Weighted cluster bounds for the extended Hubbard model on a chain with four-rings and four sites per cell at n = 1/2

Spin-½ electrons move on an infinite one-dimensional lattice with sites A, B, C and D in each cell. Each cell's bonds, with the far end's cell offset in brackets, are of three types:
  α: A–B, A–C
  β: B–D, C–D
  γ: C–D(1), D–B(1)
Coordination numbers are 2 for A, 3 for B and C, and 4 for D.

  H = Σ_bonds [−t T_ij + V n_i n_j] + Σ_sites U d_i,

with T_ij = Σ_σ (c†_iσ c_jσ + h.c.), n_i = n_i↑ + n_i↓ and d_i = n_i↑ n_i↓. Here t = 1, V = 1.5 and U = 8. There are n = 1/2 electrons per site, or 2 per cell, and e is the ground-state energy per site. How well do clusters of 2 to 8 sites bound e from below?

Bounds are rounded outwards (lower ones down, upper ones up), and levels are rounded down unless marked “about”. Unless stated otherwise, gaps and percentages come from the printed numbers.

Single bonds. Sharing each site's terms equally among its bonds writes H as a sum of two-site operators h.
  α, 2 per cell (1 = A, 2 = B): h = −T_12 + 1.5 n_1 n_2 + 4 d_1 + (8/3) d_2. With N = 0 to 4 electrons the lowest levels are 0, −1, 0.1746, 19/3 − (1/3)√13 ≥ 5.1314 and 38/3.
  β, 2 per cell (1 = B, 2 = D): h = −T_12 + 1.5 n_1 n_2 + (8/3) d_1 + 2 d_2. The levels are 0, −1, 13/12 − (1/12)√217 ≥ −0.1443, 16/3 − (1/3)√10 ≥ 4.2792 and 32/3.
  γ, 2 per cell (1 = C, 2 = D): the same h as β.
The minima add, so e ≥ [2 × (−1) + 2 × (−1) + 2 × (−1)]/4 = −1.5000.

Upper bounds come from trial states. Uncorrelated sites, filled at random so as to minimize just the on-site terms, have energy 0.5625. A Hartree–Fock state (local spins up to 0.37, hardly any net spin) gives e ≤ −0.4373. Matrix-product states of bond dimension 16, 40 and 100 give e ≤ −0.5449, −0.5514 and −0.5521. A gap is the distance from a lower bound to −0.5521, relative to the energy 0.5625 + 0.5521 = 1.1146 gained over the uncorrelated sites.

Anderson's clusters. Averaging a ground state over the lattice's symmetries keeps its energy and gives equivalent terms equal means. The equivalent sites are B ~ C. So if a cluster operator h has the same total coefficient, for each type of term, as one cell of H − μ Σ n_i, then 4e − 2μ = ⟨h⟩, which is at least the lowest level λ of h over all sectors of particle number and Sᶻ. Each bound has its own best μ, and a cluster's means refer to a mixture of the lowest states of h with the right density. Several clusters (I, II, …) may share h, and then their λ add. In equal sharing, each of them counts once for every symmetric copy that it has per cell. The table gives the lower bound on e when each total is shared equally, and when the shares are optimized. Sites are named by position, so B1 is site B of cell 1.
row | sites | shape | bonds | largest sector | equal weights | optimized | gap | seconds
(a) | A0 B0 D0; C0 D0 B1 | path; path | 1α 1β; 1β 1γ | 9 | −1.0890 | −1.0535 | 45% | 0.2
(b) | A0 B0 D0; A0 C0 D1 | path; path | 1α 1β; 1α 1γ | 9 | −1.0487 | −1.0487 | 45% | 0.1
(c) | A0 C0 D0 B1 | path | 1α 1β 1γ | 36 | −1.0631 | −1.0439 | 44% | <0.1
(d) | A0 C0 D0 D1 | star | 1α 1β 1γ | 36 | −0.8978 | −0.8978 | 31% | <0.1
(e) | A0 B0 C0 D0 B1 | 4-ring, one dangling site | 2α 2β 1γ | 100 | −0.8240 | −0.8138 | 23% | 0.1
(f) | A0 B0 C0 D0 D1 | 4-ring, one dangling site | 2α 2β 1γ | 100 | −0.8233 | −0.7721 | 20% | 0.2
(g) | A0 B0 C0 D0 B1 D1 | two 4-rings | 2α 3β 2γ | 400 | −0.7507 | −0.6695 | 11% | 0.6
(h) | D0 A1 B1 C1 D1 D2 | 4-ring, two dangling sites | 2α 2β 2γ | 400 | −0.7460 | −0.7323 | 16% | 0.3
(i) | A0 B0 C0 D0 A1 B1 D1 | two 4-rings, one dangling site | 3α 3β 2γ | 1225 | −0.6911 | −0.6491 | 8.7% | 2
(j) | C0 D0 A1 B1 C1 D1 B2 | two 4-rings, one dangling site | 2α 3β 3γ | 1225 | −0.7017 | −0.6205 | 6.1% | 2
(k) | A0 B0 C0 D0 A1 B1 C1 D1 | three 4-rings | 4α 4β 2γ | 4900 | −0.6862 | −0.6375 | 7.7% | 9
(l) | C0 D0 A1 B1 C1 D1 B2 D2 | three 4-rings | 2α 4β 4γ | 4900 | −0.6877 | −0.5983 | 4.1% | 9
With equal weights (c) loses to some smaller cluster. Optimized, (g) with 6 sites beats every equal-weight row.

Number the sites as listed, from 1. Row (a) has bonds α 12, β 23 in I and β 12, γ 23 in II. Its optimized weights, at μ = 0.36, round to
  h on I = −2 T_12 − 1.16 T_23 + 8 d_1 + 10.01 d_2 + 2.33 d_3 + 3 n_1 n_2 + 1.45 n_2 n_3 − 0.36 n_1 − 0.51 n_2 − 0.21 n_3.
  h on II = −0.84 T_12 − 2 T_23 + 3.02 d_1 + 2.97 d_3 + 5.67 d_2 + 1.55 n_1 n_2 + 3 n_2 n_3 − 0.41 n_1 + 0.2 n_3 − 0.15 n_2.
With 0, 1, 2, … electrons the lowest levels are about 0.00, −2.731, −2.725, −0.38, 4.37, 16.77, 35.98 on I; 0.00, −2.206, −2.206, −0.02, 3.38, 13.80, 29.14 on II. The proved minima give e ≥ [−2.7310 − 2.2059 + 0.36 × 2]/4 ≥ −1.0543. A separate certificate, not shown, has less rounded coefficients, and its own minima over all particle numbers give −1.0535.

Row (e) has bonds α 12 13, β 24 34, γ 45. Its optimized weights, at μ = 1.53, round to
  h = −2(T_12 + T_13)/2 − 2(T_24 + T_34)/2 − 2 T_45 + 8 d_1 + 12.27(d_2 + d_3)/2 + 3.73 d_5 + 8 d_4 + 3(n_1 n_2 + n_1 n_3)/2 + 3(n_2 n_4 + n_3 n_4)/2 + 3 n_4 n_5 − 1.53 n_1 − 2.67(n_2 + n_3)/2 − 0.39 n_5 − 1.53 n_4.
The levels are about 0.00, −3.87, −6.313, −6.317, −4.60, −2.20, 4.02, 11.58, 23.25, 36.63, 55.76. The proved minimum gives e ≥ [−6.3169 + 1.53 × 2]/4 ≥ −0.8143. A separate certificate with less rounded coefficients gives −0.8138.

Row (f) has bonds α 12 13, β 24 34, γ 35. Its optimized weights, at μ = 1.67, round to
  h = −0.71 T_12 − 1.29 T_13 − 0.72 T_24 − 1.28 T_34 − 2 T_35 + 8 d_1 + 2.74 d_2 + 13.26 d_3 + 4.45 d_4 + 3.55 d_5 + 0.14 n_1 n_2 + 2.86 n_1 n_3 + 0.12 n_2 n_4 + 2.88 n_3 n_4 + 3 n_3 n_5 − 1.67 n_1 − 0.31 n_2 − 3.03 n_3 − 1.13 n_4 − 0.54 n_5.
The levels are about 0.00, −4.94, −6.428, −6.429, −5.82, −3.69, −0.52, 3.89, 10.74, 26.53, 54.64. The proved minimum gives e ≥ [−6.4288 + 1.67 × 2]/4 = −0.7722. A separate certificate with less rounded coefficients gives −0.7721.

Row (g) has bonds α 12 13, β 24 34 56, γ 36 45. In its certificate, at μ = 1.64, h is the sum over rows of the coefficient times the average of the operators.
operators | equal share | mean at equal shares (uncertified) | optimized coefficient, rounded
T_ij on α bonds, total −2:
  T_12 | 1/2 | 0.94 | −0.57
  T_13 | 1/2 | 0.49 | −1.43
T_ij on β bonds, total −2:
  T_24 | 1/3 | 0.35 | −0.85
  T_34 | 1/3 | 0.67 | −0.79
  T_56 | 1/3 | 0.85 | −0.36
T_ij on γ bonds, total −2:
  T_36 | 1/2 | 0.79 | −1.18
  T_45 | 1/2 | 0.83 | −0.82
d_i on B and C, total 16:
  d_2 | 1/3 | 0.01 | 2.93
  d_3 | 1/3 | 0.01 | 12
  d_5 | 1/3 | 0.01 | 1.07
d_i on D, total 8:
  d_4 | 1/2 | 0.01 | 5.9
  d_6 | 1/2 | 0.02 | 2.1
n_i n_j on α bonds, total 3:
  n_1 n_2 | 1/2 | 0.06 | 0.67
  n_1 n_3 | 1/2 | 0.14 | 2.33
n_i n_j on β bonds, total 3:
  n_2 n_4 | 1/3 | 0.15 | 0.48
  n_3 n_4 | 1/3 | 0.10 | 3.07
  n_5 n_6 | 1/3 | 0.18 | −0.55
n_i n_j on γ bonds, total 3:
  n_3 n_6 | 1/2 | 0.09 | 2.23
  n_4 n_5 | 1/2 | 0.09 | 0.77
n_i on B and C, total −3.28:
  n_2 | 1/3 | 0.51 | −0.58
  n_3 | 1/3 | 0.44 | −2.99
  n_5 | 1/3 | 0.56 | 0.29
n_i on D, total −1.64:
  n_4 | 1/2 | 0.43 | −1.28
  n_6 | 1/2 | 0.53 | −0.36
The terms that leave no choice add 8 d_1 − 1.64 n_1.
The levels are about 0.00, −4.39, −5.954, −5.958, −5.929, −5.24, −4.24, −2.13, 1.93, 7.99, 16.54, 30.31, 54.88. The proved minimum gives e ≥ [−5.9585 + 1.64 × 2]/4 ≥ −0.6697. A separate certificate with less rounded coefficients gives −0.6695. Equal weights let ⟨T_56⟩ exceed ⟨T_24⟩ by 0.50, and the optimum brings both to about 0.58.

Reweighting (g) gains 0.0812, or 41% of its gap at equal weights. By the unrounded bounds of separate runs, reweighting only T_ij gives 55% of that gain, only n_i n_j gives 18%, only n_i gives 11% and only d_i gives 1%. Reweighting all but T_ij gives 67%, all but n_i n_j gives 80%, all but n_i gives 77% and all but d_i gives 76%.

The gap 0.1174 of (g) splits among the terms of H by the difference of their uncertified means:
term | coefficient per site | mean in the bound | in the best trial state | part of the gap
T_ij on α bonds | −0.5 | 0.7621 | 0.8432 | −0.041
T_ij on β bonds | −0.5 | 0.5781 | 0.6707 | −0.046
T_ij on γ bonds | −0.5 | 0.7151 | 0.3563 | 0.179
d_i on A | 2 | 0.0088 | 0.0130 | 0.008
d_i on B and C | 4 | 0.0112 | 0.0097 | −0.006
d_i on D | 2 | 0.0090 | 0.0079 | −0.002
n_i n_j on α bonds | 0.75 | 0.1556 | 0.1631 | 0.006
n_i n_j on β bonds | 0.75 | 0.1270 | 0.0965 | −0.023
n_i n_j on γ bonds | 0.75 | 0.0879 | 0.1436 | 0.042

Result: −0.5983 ≤ e ≤ −0.5521, a gap of 4.1%. The lower bound comes from row (l), by a separate certificate that is not shown. The best mean-field energy found, −0.4373, is too high by 0.1148 to 0.1610.